Lattice gas on the triangular bilayer, with V₁, V₁′, V₂ and W

The infinite triangular bilayer consists of the integer points (x, y, z) with z = 0 or 1, with metric R² = x² + xy + y² + z². Each site has an occupation n = 0 or 1, and H = Σ V nᵢnⱼ + Σ W nᵢnⱼnₖ, counting each pair once, with couplings labelled by symmetry class. W acts on every image of the right triangle (0,0,0), (1,0,0), (0,0,1) (6 per site).

class | R² | example | pairs per site
1 | 1 | (0,0,0) to (1,0,0), Δz = 0 | 3
1′ | 1 | (0,0,0) to (0,0,1), Δz = ±1 | 1/2
2 | 2 | (0,0,0) to (1,0,1) | 3

Bound the least energy per site E₀ at each density θ from 0 to 1, for (V₁, V₁′, V₂, W) = (3, 1, −1, 1), (6, 5, 1, 2), (10, −5, 2, 1), (3, 3, 2, 1) and (20, 11, 15, 8).

With spatial averages θ = ⟨n⟩, P = ⟨nᵢnⱼ⟩ and T = ⟨nᵢnⱼnₖ⟩, the energy per site is E = 3V₁P₁ + (1/2)V₁′P₁′ + 3V₂P₂ + 6WT. An inequality that holds in every state of a small cluster can be averaged over all the cluster's symmetry images. That makes it a linear constraint on these moments in any configuration, periodic or not. Below, a, b, c, … are the values on a cluster's sites, in order, and brackets give the classes of their pairs. Coexisting domains of two structures attain the chord between their points (θ, E). Kanamori's method proves a chord to be E₀ by writing E minus the chord as a sum of nonnegative terms.

For (3, 1, −1, 1), E = 9P₁ + (1/2)P₁′ − 3P₂ + 6T. A search of periodic cells suggests these structures, with moments (θ, P₁, P₁′, P₂, T):
I: the empty lattice; (0, 0, 0, 0, 0); E = 0
II: particles only where x − y + z ≡ 0 mod 3 (6-site cell); (1/3, 0, 0, 1/6, 0); E = −1/2
III: particles only where y + z ≡ 0 mod 2 (4-site cell); (1/2, 1/6, 0, 1/3, 0); E = 1/2
IV: vacancies only where x − y − z ≡ 0 mod 3 (6-site cell); (2/3, 1/3, 1/3, 1/2, 1/6); E = 8/3
V: vacancies only at (0,0,1), with periods (1,1,0), (−1,2,0) (6-site cell); (5/6, 2/3, 2/3, 2/3, 1/2); E = 22/3
VI: the full lattice; (1, 1, 1, 1, 1); E = 25/2

On the triangle a (0,0,0), b (0,1,0), c (1,0,1) [ab in class 1; ac, bc in 2], the integer N = a+b−c has ⟨N⟩ = θ and ⟨N²⟩ = 3θ + 2P₁ − 4P₂, so N(N−1) ≥ 0 gives L₁ = θ + P₁ − 2P₂ ≥ 0.
Chord I–II is exact, as E + (3/2)θ = (3/2)L₁ + (15/2)P₁ + (1/2)P₁′ + 6T ≥ 0.
On the equilateral triangle a (0,0,0), b (1,0,0), c (0,1,0) [all pairs in class 1], (a+b+c−1)(a+b+c−2) ≥ 0 gives L₂ = 1 − 3θ + 3P₁ ≥ 0.
Chord II–III is exact, as E − (6θ − 5/2) = (3/2)L₁ + (5/2)L₂ + (1/2)P₁′ + 6T ≥ 0.
On (0,0,0), (0,0,1) [in class 1′], L₃ = ⟨(1−a)(1−b)⟩ = 1 − 2θ + P₁′ ≥ 0.
On the square a (0,0,0), b (1,0,0), c (0,0,1), d (1,0,1), add these lines, whose means follow the arrows:
  a + b + c + d → 4θ
  −2(ab + cd) → −4P₁
  −2(ac + bd) → −4P₁′
  −2(ad + bc) → −4P₂
  3(abc + abd + acd + bcd) → 12T
Over 2⁴ states the least sum is 0, so L₄ = θ − P₁ − P₁′ − P₂ + 3T ≥ 0.
Chord III–IV is exact, as E − (13θ − 6) = (1/2)L₁ + (7/2)L₂ + (5/2)L₃ + 2L₄ ≥ 0.
On (0,0,0), (1,0,0) [in class 1], L₅ = ⟨(1−a)(1−b)⟩ = 1 − 2θ + P₁ ≥ 0.
On (0,0,0), (1,0,0), (0,0,1) [ac in 1′; bc in 2; abc in T], L₆ = ⟨c(1−a)(1−b)⟩ = θ − P₁′ − P₂ + T ≥ 0.
On a (0,0,0), b (1,0,0), c (0,1,0), d (0,0,1), e (1,0,1), f (0,1,1) [ab, ac, bc, de, df, ef in 1; ad, be, cf in 1′; ae, af, bd, bf, cd, ce in 2], N = a+b+c+d+e+f has ⟨N⟩ = 6θ and ⟨N²⟩ = 6θ + 12P₁ + 6P₁′ + 12P₂, so (N−4)(N−5) ≥ 0 gives L₇ = 10 − 24θ + 6P₁ + 3P₁′ + 6P₂ ≥ 0.
Chord IV–V is exact, as E − (28θ − 16) = 5L₃ + 6L₅ + 6L₆ + (1/2)L₇ ≥ 0.
On (0,0,0), (1,0,1) [in class 2], L₈ = ⟨(1−a)(1−b)⟩ = 1 − 2θ + P₂ ≥ 0.
Chord V–VI is exact, as E − (31θ − 37/2) = (13/2)L₃ + 9L₅ + 6L₆ + 3L₈ ≥ 0.

So at chemical potential μ the ground state has θ = 1/3 for −3/2 < μ < 6, θ = 1/2 for 6 < μ < 13, θ = 2/3 for 13 < μ < 28 and θ = 5/6 for 28 < μ < 31. A linear program at fixed θ also bounds E₀, starting from the range that the one-site moment leaves each term alone (Fréchet's inequalities). The table gives its bound at the θ of II, III, IV and V as larger clusters are admitted, and the worst gap there, relative to the 2 by which IV beats a random arrangement with the same θ, which has E = 14/3.

θ | 1/3 | 1/2 | 2/3 | 5/6 | gap
each term alone (Fréchet) | −1 | −3/2 | 7/6 | 41/6 | 100%
plus L on ≤ 3 sites | −1/2 | 1/2 | 13/6 | 22/3 | 25%
plus L on ≤ 4 sites | −1/2 | 1/2 | 8/3 | 22/3 | 0
plus L on ≤ 6 sites | −1/2 | 1/2 | 8/3 | 22/3 | 0

For (6, 5, 1, 2), E = 18P₁ + (5/2)P₁′ + 3P₂ + 12T. The candidates are:
I: θ = 0, E = 0
VII: particles only at (0,0,1), with periods (1,1,0), (−1,2,0) (6-site cell); (1/6, 0, 0, 0, 0); E = 0
II: θ = 1/3, E = 1/2
III: θ = 1/2, E = 4
IV: θ = 2/3, E = 31/3
V: θ = 5/6, E = 65/3
VI: θ = 1, E = 71/2

Chord I–VII is exact, as E = 18P₁ + (5/2)P₁′ + 3P₂ + 12T ≥ 0.
On the sites of L₇, N = a+b+c+d+e+f has ⟨N⟩ = 6θ and ⟨N²⟩ = 6θ + 12P₁ + 6P₁′ + 12P₂, so (N−1)(N−2) ≥ 0 gives L₉ = 1 − 6θ + 6P₁ + 3P₁′ + 6P₂ ≥ 0.
Chord VII–II is exact, as E − (3θ − 1/2) = (1/2)L₉ + 15P₁ + P₁′ + 12T ≥ 0.
On the sites of L₇, N = a+b+c+d+e+f has ⟨N⟩ = 6θ and ⟨N²⟩ = 6θ + 12P₁ + 6P₁′ + 12P₂, so (N−2)(N−3) ≥ 0 gives L₁₀ = 1 − 4θ + 2P₁ + P₁′ + 2P₂ ≥ 0.
Chord II–III is exact, as E − (21θ − 13/2) = 5L₂ + (3/2)L₁₀ + P₁′ + 12T ≥ 0.
On the sites of L₇, N = a+b+c+d+e+f has ⟨N⟩ = 6θ and ⟨N²⟩ = 6θ + 12P₁ + 6P₁′ + 12P₂, so (N−3)(N−4) ≥ 0 gives L₁₁ = 2 − 6θ + 2P₁ + P₁′ + 2P₂ ≥ 0.
Chord III–IV is exact, as E − (38θ − 15) = 3L₁ + 2L₂ + 4L₄ + (13/2)L₁₁ ≥ 0.
Chord IV–V is exact, as E − (68θ − 35) = 7L₃ + 3L₅ + 12L₆ + (5/2)L₇ ≥ 0.
Chord V–VI is exact, as E − (83θ − 95/2) = (29/2)L₃ + 18L₅ + 12L₆ + 15L₈ ≥ 0.
So θ = 1/6 for 0 < μ < 3, θ = 1/3 for 3 < μ < 21, θ = 1/2 for 21 < μ < 38, θ = 2/3 for 38 < μ < 68 and θ = 5/6 for 68 < μ < 83.

For (10, −5, 2, 1), E = 30P₁ − (5/2)P₁′ + 6P₂ + 6T. The candidates are:
I: θ = 0, E = 0
VIII: particles only where x − y ≡ 0 mod 3 (6-site cell); (1/3, 0, 1/3, 0, 0); E = −5/6
IX: particles only at (0,0,0), (0,0,1), (0,1,1), with periods (1,1,0), (−1,2,0) (6-site cell); (1/2, 1/6, 1/3, 1/6, 1/12); E = 17/3
X: vacancies only where x − y ≡ 0 mod 3 (6-site cell); (2/3, 1/3, 2/3, 1/3, 1/3); E = 37/3
V: θ = 5/6, E = 76/3
VI: θ = 1, E = 79/2

Chord I–VIII is exact, as E + (5/2)θ = (5/2)L₆ + 30P₁ + (17/2)P₂ + (7/2)T ≥ 0.
On the sites of L₁, (a+b+c−1)(a+b+c−2) ≥ 0 gives L₁₂ = 1 − 3θ + P₁ + 2P₂ ≥ 0.
On the tetrahedron a (0,0,0), b (1,0,0), c (0,1,0), d (0,0,1) [bc in 1; ad in 1′; abd, acd in T], L₁₃ = ⟨abcd + a(1−b)(1−c)(1−d) + (1−a)(1−b)(1−c)⟩ = 1 − 2θ + P₁ − P₁′ + 2T ≥ 0.
Chord VIII–IX is exact, as E − (39θ − 83/6) = (47/6)L₂ + (1/2)L₁₀ + (5/2)L₁₂ + 3L₁₃ ≥ 0.
Chord IX–X is exact, as E − (40θ − 43/3) = (47/6)L₂ + (1/2)L₁₁ + (5/2)L₁₂ + 3L₁₃ ≥ 0.
Chord X–V is exact, as E − (78θ − 119/3) = 23L₅ + 6L₆ + (7/6)L₇ + 5L₈ ≥ 0.
Chord V–VI is exact, as E − (85θ − 91/2) = (7/2)L₃ + 30L₅ + 6L₆ + 12L₈ ≥ 0.
So θ = 1/3 for −5/2 < μ < 39, θ = 1/2 for 39 < μ < 40, θ = 2/3 for 40 < μ < 78 and θ = 5/6 for 78 < μ < 85.

For (3, 3, 2, 1), E = 9P₁ + (3/2)P₁′ + 6P₂ + 6T. The candidates are:
I: θ = 0, E = 0
VII: θ = 1/6, E = 0
VIII: θ = 1/3, E = 1/2
III: θ = 1/2, E = 7/2
IV: θ = 2/3, E = 15/2
V: θ = 5/6, E = 14
VI: θ = 1, E = 45/2

Chord I–VII is exact, as E = 9P₁ + (3/2)P₁′ + 6P₂ + 6T ≥ 0.
Chord VII–VIII is exact, as E − (3θ − 1/2) = (1/2)L₉ + 6P₁ + 3P₂ + 6T ≥ 0.
On a (0,0,0), b (1,0,0), c (0,1,0), d (0,0,1), e (1,0,1), f (0,1,1), add:
  −(a + b + c + d + e + f) → −6θ
  −(ad + be + cf) → −3P₁′
  abd + abe + acd + acf + ade + adf + bce + bcf + bde + bef + cdf + cef → 12T
Over 2⁶ states the least sum is −3, so L₁₄ = 1 − 2θ − P₁′ + 4T ≥ 0.
Chord VIII–III is exact, as E − (18θ − 11/2) = L₂ + 3L₁₀ + (3/2)L₁₄ ≥ 0.
Chord III–IV is exact, as E − (24θ − 17/2) = L₂ + 3L₁₁ + (3/2)L₁₄ ≥ 0.
On the sites of L₁₄, add:
  5(a + c) + 2(b + e) → 14θ
  −2ac − 4(ab + bc) → −10P₁
  −4be − 5(ad + cf) → −14P₁′
  −(af + cd) − 4(ae + ce) → −10P₂
  4(abe + bce) + 2(abd + acd + acf + ade + bcf + cef) + adf + cdf → 22T
Over 2⁶ states the least sum is 0, so L₁₅ = 7θ − 5P₁ − 7P₁′ − 5P₂ + 11T ≥ 0.
Chord IV–V is exact, as E − (39θ − 37/2) = (21/22)L₃ + 3L₅ + (16/11)L₇ + (6/11)L₁₅ ≥ 0.
Chord V–VI is exact, as E − (51θ − 57/2) = (15/2)L₃ + 9L₅ + 6L₆ + 12L₈ ≥ 0.
So θ = 1/6 for 0 < μ < 3, θ = 1/3 for 3 < μ < 18, θ = 1/2 for 18 < μ < 24, θ = 2/3 for 24 < μ < 39 and θ = 5/6 for 39 < μ < 51.

For (20, 11, 15, 8), E = 60P₁ + (11/2)P₁′ + 45P₂ + 48T. The candidates are:
I: θ = 0, E = 0
VII: θ = 1/6, E = 0
VIII: θ = 1/3, E = 11/6
IX: θ = 1/2, E = 70/3
IV: θ = 2/3, E = 157/3
V: θ = 5/6, E = 293/3
VI: θ = 1, E = 317/2

Chord I–VII is exact, as E = 60P₁ + (11/2)P₁′ + 45P₂ + 48T ≥ 0.
Chord VII–VIII is exact, as E − (11θ − 11/6) = (11/6)L₉ + 49P₁ + 34P₂ + 48T ≥ 0.
Chord VIII–IX is exact, as E − (129θ − 247/6) = (5/3)L₂ + (45/2)L₁₀ + 10L₁₃ + 7L₁₄ ≥ 0.
Chord IX–IV is exact, as E − (174θ − 191/3) = (5/3)L₂ + (45/2)L₁₁ + 10L₁₃ + 7L₁₄ ≥ 0.
Chord IV–V is exact, as E − (272θ − 129) = (29/11)L₃ + 15L₅ + (245/22)L₇ + (48/11)L₁₅ ≥ 0.
Chord V–VI is exact, as E − (365θ − 413/2) = (107/2)L₃ + 60L₅ + 48L₆ + 93L₈ ≥ 0.
So θ = 1/6 for 0 < μ < 11, θ = 1/3 for 11 < μ < 129, θ = 1/2 for 129 < μ < 174, θ = 2/3 for 174 < μ < 272 and θ = 5/6 for 272 < μ < 365.

The searches whose results were kept took 1 s.